One electron on the bare nuclei of C₃H₇NS (SMILES C=C(S)NC)

The 12 nuclei of C₃H₇NS are fixed by this idealized Z-matrix, in bohr and degrees:
C1
C2 C1 2.55
S3 C2 3.3 C1 118
N4 C2 2.6 C1 124 S3 180
C5 N4 2.75 C2 126 C1 −25
H6 C1 2.05 C2 123 S3 0
H7 C1 2.05 C2 121 S3 180
H8 S3 2.55 C2 99 C1 −5
H9 N4 1.9 C2 110 C1 −165
H10 C5 2.05 N4 111 C2 −60
H11 C5 2.05 N4 111 C2 60
H12 C5 2.05 N4 110 C2 180
One nonrelativistic electron in ℝ³ has H = −½Δ − Σ Zᵢ/rᵢ in atomic units. We enclose the deepest levels of this ion, C₃H₇NS⁴⁷⁺.

Bounds are rounded outwards (lower ones down, upper ones up). Percentages come from the printed numbers.

Near a nucleus Z, the other 11 attract by Φ + U₁ + U₂ + …, where the multipole Uₗ has the angular mean square (Mₗrˡ)²/(2l+1), so M₁ is the field. Its 1s level should be near e = −Z²/2 − Φ. Distances are shown rounded, but all sums use them unrounded.
S3: Φ = 6/5.03 + 6/3.3 + 7/5.07 + 6/7.64 + 1/5.35 + 1/6.96 + 1/2.55 + 1/4.97 + 1/8.12 + 1/8.60 + 1/8.94 ≈ 6.452, so e ≈ −134.452. The fields, 0.55 from C2, 0.27 from N4, 0.24 from C1, 0.15 from H8 and 7 more, combine to M₁ = 1.19; M₂ = 0.243 and M₃ = 0.070.

Cutting space into disjoint balls and their exterior, with Neumann conditions, lowers every level. For a nucleus alone in a ball of radius d, the slopes of hydrogen's regular s and p solutions at Zd give floors, in units of Z²: S (d = 0.9) has its first two levels above −0.501×256 and −0.127×256; N (d = 0.7) has no level under −0.508×49; C (d = 0.7) has no level under −0.522×36; H (d = 0.6) has no level under −2.557. In S3's ball the others attract by at most Σ Z/(distance − 0.9) ≈ 6/4.13 + 6/2.4 + 7/4.17 + 6/6.74 + 1/4.45 + 1/6.06 + 1/1.65 + 1/4.07 + 1/7.22 + 1/7.70 + 1/8.04, which rounds up to 8.2. The exterior's potential is harmonic, so it is lowest on some ball's surface. For each ball, here are that attraction, the floors under its first two levels, and the floor under the potential on its surface.
ball | others | first | second | surface
C1 | 12.4 | −31.2 | – | −21.0
C2 | 16.4 | −35.2 | – | −25.0
S3 | 8.2 | −136.5 | −40.8 | −26.0
N4 | 13.7 | −38.6 | – | −23.7
C5 | 11.5 | −30.3 | – | −20.1
H9 (the worst H) | 15.1 | −17.7 | – | −16.8
So at most one level lies under ρ = −40.8, set by S3's second level, and the ground energy is at least −136.5, against −1152 for the united atom. The balls tried give no ρ a full hartree above the 1s levels of C and N, so those aren't enclosed.

With that count, Temple's lower bound lies about σ²/(−40.8 − e) under the energy of a trial function with variance σ². A plain 1s has σ² ≈ M₁²/Z² + 9M₂²/2Z⁴ + 45M₃²/Z⁶. The factor 1 + Σ Uₗ(1/(lZ²) + r/((l+1)Z)), over l ≤ L, cancels those multipoles and gains about 9M₁²/4Z⁴ + 15M₂²/2Z⁶ + 525M₃²/8Z⁸.
S3: σ² ≈ 1.19²/256 + 0.243²/14564 + 0.070²/372827 ≈ 0.0055, and with every remainder bounded it is at most 0.0056, costing 0.0056/93.7 = 6.0×10⁻⁵. Polarizing gains 4.9×10⁻⁵ + 2.6×10⁻⁸ + 7.5×10⁻¹¹, and leaves σ² ≤ 4.4×10⁻⁶, 3.2×10⁻⁸, 1.7×10⁻⁸ for L = 1, 2, 3.

Temple's and Ritz's bounds take 0.1 s of interval arithmetic. The table has the level's enclosure without polarization, its widths before rounding as L grows, and the best enclosure.
level | near | L=0 | widths at L=1, 2, 3 | best | width/Φ
1 | S3 | [−134.452331, −134.452271] | 5×10⁻⁸, 3×10⁻¹⁰, 2×10⁻¹⁰ | [−134.452320087, −134.452320086] | 2×10⁻⁸%

To more digits S3's e is in [−134.4522718, −134.4522717], so level 1 lies between 4.82×10⁻⁵ and 4.84×10⁻⁵ below it. The balls' −136.5 was 1.5% too low.